The quadrupole polarizability of a state bound exactly at threshold, in three dimensions

One particle moves in the 3D continuum with H = −½∇² + V and V = (120r² − 24)/(1 + r²)². The positive function ψ = (1 + r²)⁻⁸ solves Hψ = Eψ with E = 0, and so is the ground state. For W = r² P₂(cos θ), bound α = 2⟨Wψ|(H − E)⁻¹|Wψ⟩/⟨ψ|ψ⟩ from both sides, using only averages in ψ. Bounds are rounded outwards. Widths are taken from the printed bounds; other table entries, intermediate steps and diagnostics use unrounded values.

As an exception, percentages come from the printed numbers.

The density ψ² has ⟨r²⟩ = 1/9, ⟨r⁴⟩ = 1/45 and ⟨r⁶⟩ = 7/1035. With u = rψ′/ψ, ⟨u²r²⟩ = 140/153, ⟨u²r⁴⟩ = 28/85 and ⟨u²r⁶⟩ = 308/1955, and by parts ⟨2urᵏ⟩ = −(k + 3)⟨rᵏ⟩. The angular factor Y = P₂(cos θ) has mean square 1/5, and −r²∇²Y = 6Y.

For a trial response Fψ, the energy above E is ½⟨|∇F|²⟩, so Hylleraas's principle reads α ≥ ⟨4FW − |∇F|²⟩. With F = f(r)Y this is (1/5)⟨4fr² − f′² − 6f²/r²⟩. The best multiple of r² gives Kirkwood's α ≥ (1/5)×(2/45)²/(10/9) = 2/5625 ≈ 0.0003555. Adding r⁴ gives the matrix [10/9, 14/45; 14/45, 154/1035] and source v = (2/45, 14/1035), so f = 2r²/57 + r⁴/57 and α ≥ (1/5)×(106/58995) = 106/294975 ≈ 0.00035935.

From above, take any flow J that carries the induced charge, −∇·(ψ²J) = 2ψ²W. Then ⟨4FW − |∇F|²⟩ = ⟨|J|² − |J − ∇F|²⟩, so α ≤ ⟨|J|²⟩ (Thomson's principle), with no need for a gap. For J = aY r̂ + br∇Y, any a(r) fixes 6b = 2r³ + ra′ + (2 + 2u)a, and α ≤ (1/5)⟨a² + 6b²⟩. A purely angular flow gives α ≤ (2/15)⟨r⁶⟩ = 14/15525 ≈ 0.0009018. For a = cr, the bound is (1/30)[28/1035 − 2×(8/45)c + Bc²], with B = 4×(140/153) − 15×(1/9) = 305/153. At c = 136/1525 it is α ≤ 982/2630625 ≈ 0.0003733. Two terms have B = [305/153, 413/765; 413/765, 4067/17595] and the source 4v, so a = 4r/57 + 4r³/57 and α ≤ 106/294975 ≈ 0.00035936.

With n terms on each side (powers 2, 4, 6, 8, … in f, and one lower in a):
n | ms | α ≥ | α ≤ | width/α
1 | 0.6 | 0.000355 | 0.000374 | 5.3%
2 | 2 | 106/294975 | 106/294975 | 0

The bounds meet, so J = ∇F and α is exact. Kirkwood's value, 2/5625, is 1.1% too low. The continuum starts at E itself, so no bound that divides by a gap applies.